Testing a bound from the variance for a sextic single well

(a) A particle on the line has H = −d²/dx² + V with V = x⁶/4 + 2x³ + x/4 (ħ²/2m = 1). E₀ is its lowest energy. The state ψ = φ = e^(−x²) has mean energy η and variance σ². Let C = η − σ²/4, which is Temple's formula with the gap above φ in the harmonic problem whose lowest state is φ. Prove or refute the claim E₀ ≥ C.
(b) As in (a), with V = x⁶/4 + 2x³ + x/2.

Bounds are rounded outwards (lower ones down, upper ones up), energy variances are rounded up, and in the proof C is rounded towards E₀. Percentages come from the rounded numbers as printed.

(a) For ψ = φ = e^(−x²), (H − 1)ψ = (x⁶/4 + 2x³ − 4x² + x/4 + 1)φ. Averaging over the normalized φ², x is Gaussian with mean 0 and variance 1/4, so ⟨x⟩ = 0, ⟨x²⟩ = 1/4, ⟨x³⟩ = 0, ⟨x⁴⟩ = 3/16, ⟨x⁵⟩ = 0, ⟨x⁶⟩ = 15/64, ⟨x⁷⟩ = 0, ⟨x⁸⟩ = 105/256, ⟨x⁹⟩ = 0 and ⟨x¹²⟩ = 10395/4096. Then
  (ψ, (H − 1)ψ) = ⟨x⁶/4 + 2x³ − 4x² + x/4 + 1⟩ = 15/256 − 1 + 1 = 15/256
  ‖(H − 1)ψ‖² = ⟨x¹²/16 + x⁹ − 2x⁸ + x⁷/8 + 9x⁶/2 − 16x⁵ + 17x⁴ + 2x³ − 127x²/16 + x/2 + 1⟩ = 10395/65536 − 105/128 + 135/128 + 51/16 − 127/64 + 1 = 170139/65536
so η = 1 + 15/256 = 271/256 and σ² = 170139/65536 − (15/256)² < 2.6. Exactly, σ² = 84957/32768, so C = 271/256 − (84957/32768)/4 > 0.41. Temple's inequality would need a proof that the rest of the spectrum lies above 271/256 + 4 = 1295/256.

Take ψ = φ = e^(−(x + 1)²), so that ψ′/φ = −2x − 2. Averaging over the normalized φ², x is Gaussian with mean −1 and variance 1/4, so ⟨x⟩ = −1, ⟨x²⟩ = 5/4, ⟨x³⟩ = −7/4 and ⟨x⁶⟩ = 499/64. Then
  kinetic = ⟨4x² + 8x + 4⟩ = 5 − 8 + 4 = 1
  potential = ⟨x⁶/4 + 2x³ + x/4⟩ = 499/256 − 7/2 − 1/4 = −461/256
and E₀ ≤ 1 − 461/256 = −205/256 < −0.80. That is less than C, so the claim is false.

A valid lower bound. For real W(x), integrating ‖ψ′ + Wψ‖² by parts gives H = A†A + U, with A = d/dx + W and U = V + W′ − W². As A†A ≥ 0, E₀ ≥ inf U, and a number lies under U if the difference can be written with no negative term. With W = kx³ + bx + a, U = (1/4 − k²)x⁶ − 2bkx⁴ + (2 − 2ak)x³ + (3k − b²)x² + (1/4 − 2ab)x + b − a², and inf U is largest near a = 0.951, b = −0.256 and k = 0.500. For W = x³/2 − x/4 + 24/25,
  W′ = 3x²/2 − 1/4 and W² = x⁶/4 − x⁴/4 + 24x³/25 + x²/16 − 12x/25 + 576/625
  U = x⁴/4 + 26x³/25 + 23x²/16 + 73x/100 − 2929/2500
  U + 259/200 = (1/4)(x² + 52x/25 + 7/10)² + (1/900)(x + 9/10)² + 431x²/90000 ≥ 0
so E₀ ≥ −259/200 > −1.30.

So −1.30 ≤ E₀ ≤ −0.80, a gap of 16% of the zero-point energy (3.16). Numerically (uncertified) E₀ ≈ −1.234. On the same scale the lower bound misses it by 2.1%, and the upper by 14%. C ≈ 0.410 lies above the numerical E₀ by 52% of that scale. The next level is near 1.80, against η ≈ 1.06.

(b) For ψ = φ = e^(−x²), (H − 1)ψ = (x⁶/4 + 2x³ − 4x² + x/2 + 1)φ. Averaging over the normalized φ², x is Gaussian with mean 0 and variance 1/4, so ⟨x⟩ = 0, ⟨x²⟩ = 1/4, ⟨x³⟩ = 0, ⟨x⁴⟩ = 3/16, ⟨x⁵⟩ = 0, ⟨x⁶⟩ = 15/64, ⟨x⁷⟩ = 0, ⟨x⁸⟩ = 105/256, ⟨x⁹⟩ = 0 and ⟨x¹²⟩ = 10395/4096. Then
  (ψ, (H − 1)ψ) = ⟨x⁶/4 + 2x³ − 4x² + x/2 + 1⟩ = 15/256 − 1 + 1 = 15/256
  ‖(H − 1)ψ‖² = ⟨x¹²/16 + x⁹ − 2x⁸ + x⁷/4 + 9x⁶/2 − 16x⁵ + 18x⁴ − 31x²/4 + x + 1⟩ = 10395/65536 − 105/128 + 135/128 + 27/8 − 31/16 + 1 = 185499/65536
so η = 1 + 15/256 = 271/256 and σ² = 185499/65536 − (15/256)² < 2.83. Exactly, σ² = 92637/32768, so C = 271/256 − (92637/32768)/4 > 0.351.

Take ψ = φ = e^(−3(x + 4/3)²/2), so that ψ′/φ = −3x − 4. Averaging over the normalized φ², x is Gaussian with mean −4/3 and variance 1/6, so ⟨x⟩ = −4/3, ⟨x²⟩ = 35/18, ⟨x³⟩ = −82/27 and ⟨x⁶⟩ = 92213/5832. Then
  kinetic = ⟨9x² + 24x + 16⟩ = 35/2 − 32 + 16 = 3/2
  potential = ⟨x⁶/4 + 2x³ + x/2⟩ = 92213/23328 − 164/27 − 2/3 = −65035/23328
and E₀ ≤ 3/2 − 65035/23328 < −1.287. That is less than C, so the claim is false.

A valid lower bound. With W = kx³ + bx + a, U = (1/4 − k²)x⁶ − 2bkx⁴ + (2 − 2ak)x³ + (3k − b²)x² + (1/2 − 2ab)x + b − a², and inf U is largest near a = 1.08, b = −0.203 and k = 0.500. For W = x³/2 − x/5 + 27/25,
  W′ = 3x²/2 − 1/5 and W² = x⁶/4 − x⁴/5 + 27x³/25 + x²/25 − 54x/125 + 729/625
  U = x⁴/5 + 23x³/25 + 73x²/50 + 233x/250 − 854/625
  U + 317/200 = (1/5)(x² + 23x/10 + 1)² + (1/500)(x + 3)² + 3/5000 ≥ 0
so E₀ ≥ −317/200 = −1.585.

So −1.585 ≤ E₀ ≤ −1.287, a gap of 9.1% of the zero-point energy (3.26). Numerically (uncertified) E₀ ≈ −1.5397. On the same scale the lower bound misses it by 1.4%, and the upper by 7.8%. C ≈ 0.3518 lies above the numerical E₀ by 58% of that scale. The next level is near 1.74, against η ≈ 1.06.